Zero-range trimers of one atom each of ⁸⁸Sr, ⁸⁷Rb and ⁴⁰K

One atom each of ⁸⁸Sr, ⁸⁷Rb and ⁴⁰K are at rest in the continuum, with orbital angular momentum L = 0. Units are such that ħ²/2m = 5/11, 40/87 and 1. The ⁸⁸Sr–⁸⁷Rb, ⁸⁸Sr–⁴⁰K and ⁸⁷Rb–⁴⁰K pairs have zero-range s-wave forces, which act only while the third particle's wave number q is below Λ = 1. The scattering length is a₁ = −30, −100, −3000, ∞, 1000, 300 or 10 for the first, with a₂ = −300 and a₃ = −300. Enclose the trimers' energies E = −B.

Bounds and ranges are rounded outwards (lower ends down, upper ends up), with λ and each entry of Schur's maximum rounded up. Percentage excesses come from the printed bounds.

Counting levels. Below the dimer threshold, the number of levels under −B equals the number of eigenvalues above 1 of the Skorniakov–Ter-Martirosian kernel K(q, q′) on 0 < q < Λ (Birman–Schwinger). With k = ħ²/2m, a pair ij and its spectator l have kinetic energy κp² + νq², where κ = kᵢ + kⱼ and ν = kₗ + kᵢkⱼ/κ, and d(q) is the pair's inverse scattering amplitude. Passing a particle k from a pair κ to a pair κ′ contributes w/(π sin φ) times the Legendre function Q₀(z) = artanh(1/z), where sin φ = k/√(κκ′) and w counts the exchanges:
⁸⁸Sr–⁸⁷Rb has κ ≈ 0.9143 and ν = 43/35, so d₁(q) = √(1.344q² + 1.094B) − 1/a₁;
⁸⁸Sr–⁴⁰K has κ = 16/11 and ν ≈ 0.7723, so d₂(q) = √(0.5309q² + (11/16)B) − 1/a₂;
⁸⁷Rb–⁴⁰K has κ = 127/87 and ν ≈ 0.7695, so d₃(q) = √(0.5271q² + (87/127)B) − 1/a₃;
w = 1 and sin φ ≈ 0.3942 give K₁₂ ≈ 0.8076 Q₀[((16/11)q² + 0.9143q′² + B)/((10/11)qq′)]/√(d₁(q) d₂(q′));
w = 1 and sin φ ≈ 0.3980 give K₁₃ ≈ 0.7998 Q₀[((127/87)q² + 0.9143q′² + B)/((80/87)qq′)]/√(d₁(q) d₃(q′));
w = 1 and sin φ ≈ 0.6863 give K₂₃ ≈ 0.4638 Q₀[((127/87)q² + (16/11)q′² + B)/(2qq′)]/√(d₂(q) d₃(q′)).
K is symmetric, and its other blocks vanish. These decimals are rounded, and everything is calculated from the unrounded κ, ν and sin φ.

Scale invariance. At B = 1/a = 0 and without the cut-off, each block multiplies q^(is − 1/2) by 2w sinh(φs)/[s sin 2φ cosh(πs/2)], with q measured in units of √κ. At s = 0 these form the matrix [0, 1.1184, 1.1211; 1.1184, 0, 1.5152; 1.1211, 1.5152, 0], whose top eigenvalue is at most λ = 2.514. It falls to 1 at s₀ ∈ [1.04377, 1.04378], so when every a is infinite there is an Efimov tower, with energy ratios tending to exp(2π/s₀) ≈ 411. Since Q₀ is positive and falls as B grows, Schur's test rules out levels below −B if d(q) ≥ λq√(ν/κ) for all q < Λ. Take a₁ = −30. The worst q is Λ, so B ≤ max of κ(λΛ√(ν/κ) + 1/a)² − νΛ², that is of 6.36, 4.10 and 4.08.

Sharper tests. A trace of K² or K⁴ below 1 also excludes levels. For two-sided bounds, K is interpolated at n Gauss points on each of about 6 panels (more at shallower depths). Analyticity bounds the error in the Hilbert–Schmidt norm by a δ ∝ 3⁻ⁿ, and no eigenvalue moves by more. For the lowest level:
test | B ≥ | B ≤ | its excess over the best lower bound | time
Schur's test | – | 6.36 | 15743% | <0.01 s
tr K² < 1 | – | 0.0909 | 126% | 0.1 s
tr K⁴ < 1 | – | 0.0473 | 18% | 0.2 s
n = 7, δ ≈ 0.080 | 0.015 | 0.063 | 57% | 0.3 s
n = 10, δ ≈ 0.0030 | 0.0394 | 0.0409 | 1.9% | 0.2 s
n = 14, δ ≈ 3.7×10⁻⁵ | 0.040134 | 0.040152 | 0.023% | 0.3 s
n = 19, δ ≈ 1.5×10⁻⁷ | 0.04014290 | 0.04014307 | 0.00042% | 0.4 s
At that level K's largest eigenvalues in size are about 1.000, −0.617, −0.385, 0.200 and −0.132; all but the 1 are slack in the traces. The leading eigenvector is 28% ⁸⁸Sr–⁸⁷Rb, 36% ⁸⁸Sr–⁴⁰K and 36% ⁸⁷Rb–⁴⁰K. As the depth below threshold shrinks, the three highest eigenvalues rise (uncertified; the trace runs over all, unrounded):
depth | first | second | third | tr K²
4 | 0.0518 | 0.00029 | 2.8×10⁻⁶ | 0.004090
0.4 | 0.4123 | 0.0271 | 0.00223 | 0.2603
0.04 | 1.001 | 0.2008 | 0.0417 | 1.596
0.004 | 1.417 | 0.4813 | 0.1559 | 3.479
0.0004 | 1.634 | 0.7337 | 0.3078 | 5.133
4×10⁻⁶ | 1.742 | 0.9500 | 0.5100 | 6.734
4×10⁻⁸ | 1.745 | 0.9646 | 0.5350 | 6.916

The spectrum, with n = 19 (14 for the last column) and up to five levels. Depths are measured from the threshold.
a₁ | threshold B | depths of the levels | any other is shallower than
−30 | 0 | [0.04014, 0.04015] | 1×10⁻⁹
−100 | 0 | [0.04247, 0.04248]; [1.594×10⁻⁵, 1.595×10⁻⁵] | 1×10⁻⁹
−3000 | 0 | [0.04350, 0.04351]; [5.100×10⁻⁵, 5.101×10⁻⁵] | 1×10⁻⁹
∞ | 0 | [0.04353, 0.04354]; [5.280×10⁻⁵, 5.282×10⁻⁵] | 1×10⁻⁹
1000 | 9.143×10⁻⁷ | [0.04364, 0.04365]; [5.763×10⁻⁵, 5.764×10⁻⁵] | 1×10⁻⁹
300 | 1.016×10⁻⁵ | [0.04389, 0.04390]; [6.388×10⁻⁵, 6.389×10⁻⁵] | 1×10⁻⁹
10 | 0.009143 | [0.04743, 0.04744] | 9×10⁻⁷
At a₁ = −30, −100 and −3000 the trimer is Borromean, as no pair binds.